Temple and Lehmann bounds for a Coulomb potential with a Gaussian core in the d wave

In the continuum in three dimensions, H = −½∇² + V(r) in atomic units, with V(r) = −1/r + 10e^(−0.25r²). Bound the lowest level E with ℓ = 2, using N-term polynomials in r times r³ e^(−0.25r) or in r² times r³ e^(−0.0125r²) as reduced radial functions. Errors are relative to the binding energy.

Bounds are rounded outwards (lower ones down, upper ones up), and Temple's parameter ρ is rounded down. Errors and the gap come from the printed numbers.

Temple's bound, E ≥ ⟨H⟩ − σ²/(ρ − ⟨H⟩) with σ² = ⟨H²⟩ − ⟨H⟩², follows from (H − E)(H − ρ) ≥ 0. It needs a ρ above ⟨H⟩ and no higher than the rest of this sector's spectrum. Interval arithmetic shows V ≥ −1/r. That Coulomb potential, a constant plus ½[−b/r] with b = 2, adds ½[−b²/(2n + 6)²] to that constant for n nodes. It therefore has its second level at ½[−(2/8)²] ≈ −0.03125, so take ρ = −0.03125. For reference, node counting gives −0.0514410 < E < −0.0514409. The tables give the N-term Ritz upper bound, that state's variance and Temple bound, and Lehmann's lower bound. Brackets give errors from the middle of the node count's interval.

For u = r³ e^(−0.25r), Hu/u = −0.25/r − 0.03125 + 10e^(−0.25r²). ⟨1/r⟩ = 1/12 ≈ 0.0833333 and ⟨e^(−0.25r²)⟩ ≈ 0.000425505, so ⟨H⟩ ≈ −0.0478283. The square is 0.0625/r² + 0.015625/r + 0.0009765625 − 5e^(−0.25r²)/r − 0.625e^(−0.25r²) + 100e^(−0.5r²), so ⟨H²⟩ ≈ 0.000521 + 0.001302 + 0.000977 − 0.000738 − 0.000266 + 0.006031 ≈ 0.007827 and σ² ≈ 0.005539. Temple subtracts 0.005539/0.01658 ≈ 0.3341.
With u normalized and ru added, the matrices of 1, H and H² are S ≈ [[1, 14], [14, 224]], H ≈ [[−0.0478283, −0.674039], [−0.674039, −9.95389]] and G ≈ [[0.00782683, 0.0432343], [0.0432343, 0.488047]]. From the unrounded entries, Ritz's equation is λ² + 0.0640835λ + 0.000776756 ≈ 0. Lehmann's bound, the best Temple bound in the span, is the root below ρ of det(G − ρH − λ(H − ρS)), here λ² − 1.59744λ − 0.0901398 ≈ 0.
N | Ritz | its σ² | its Temple bound | Lehmann
1 | −0.047828 (7.0%) | 0.005539 | −0.382 (643%) | −0.382 (643%)
2 | −0.04785 (7.0%) | 0.00489 | −0.343 (567%) | −0.0546 (6.1%)
3 | −0.0492 (4.4%) | 0.00197 | −0.159 (209%) | −0.0545 (5.9%)
4 | −0.0503 (2.2%) | 0.0007257 | −0.0884 (72%) | −0.0545 (5.9%)
6 | −0.05118 (0.51%) | 0.000336 | −0.0681 (32%) | −0.0545 (5.9%)
8 | −0.05129 (0.29%) | 0.000602 | −0.0814 (58%) | −0.0543 (5.6%)
At N = 8 (2.4 s), the Ritz state's innermost 1% of probability carries 98% of σ², and its outermost 1% carries under 1%. The node count's ρ = −0.0291 would take Lehmann's bound to −0.051484 (0.084%).

For u = r³ e^(−0.0125r²), Hu/u = −1/r + 0.0875 − 0.0003125r² + 10e^(−0.25r²). ⟨1/r⟩ = 4√10/(75√π) ≈ 0.0951533, ⟨r²⟩ = 140 and ⟨e^(−0.25r²)⟩ = √11/14641 ≈ 0.000226530, so ⟨H⟩ ≈ −0.0491380. The square is 1/r² − 0.175/r + 0.00765625 + 0.000625r − 0.0000546875r² + 0.00000009765625r⁴ − 20e^(−0.25r²)/r + 1.75e^(−0.25r²) − 0.00625r²e^(−0.25r²) + 100e^(−0.5r²), so ⟨H²⟩ ≈ 0.0100000 − 0.0166518 + 0.0076563 + 0.0071365 − 0.0076563 + 0.0024609 − 0.0014298 + 0.0003964 − 0.0000180 + 0.0023563 ≈ 0.004251 and σ² ≈ 0.001836. Temple subtracts 0.001836/0.01789 ≈ 0.1026.
Adding r²u gives S ≈ [[1, 140], [140, 25200]], H ≈ [[−0.049138, −7.01456], [−7.01456, −1073.97]] and G ≈ [[0.00425053, 0.376876], [0.376876, 55.9597]]. From the unrounded entries, Ritz's equation is λ² + 0.0621734λ + 0.000637266 ≈ 0. Lehmann's is λ² − 0.187775λ − 0.0195072 ≈ 0.
N | Ritz | its σ² | its Temple bound | Lehmann
1 | −0.0491 (4.6%) | 0.001836 | −0.152 (195%) | −0.152 (195%)
2 | −0.0492 (4.4%) | 0.00154 | −0.1350 (162%) | −0.0745 (45%)
3 | −0.0502 (2.4%) | 0.00223 | −0.168 (227%) | −0.0724 (41%)
4 | −0.05037 (2.1%) | 0.001832 | −0.1462 (184%) | −0.0607 (18%)
6 | −0.05052 (1.8%) | 0.001508 | −0.1288 (150%) | −0.0571 (11%)
8 | −0.05073 (1.4%) | 0.001072 | −0.1058 (106%) | −0.0556 (8.1%)
At N = 8 (0.1 s), the Ritz state's innermost 1% of probability carries 91% of σ², and its outermost 1% carries under 1%.

With ρ = −0.03125, the tables give at best −0.0543 ≤ E ≤ −0.05129, a gap of 5.9%.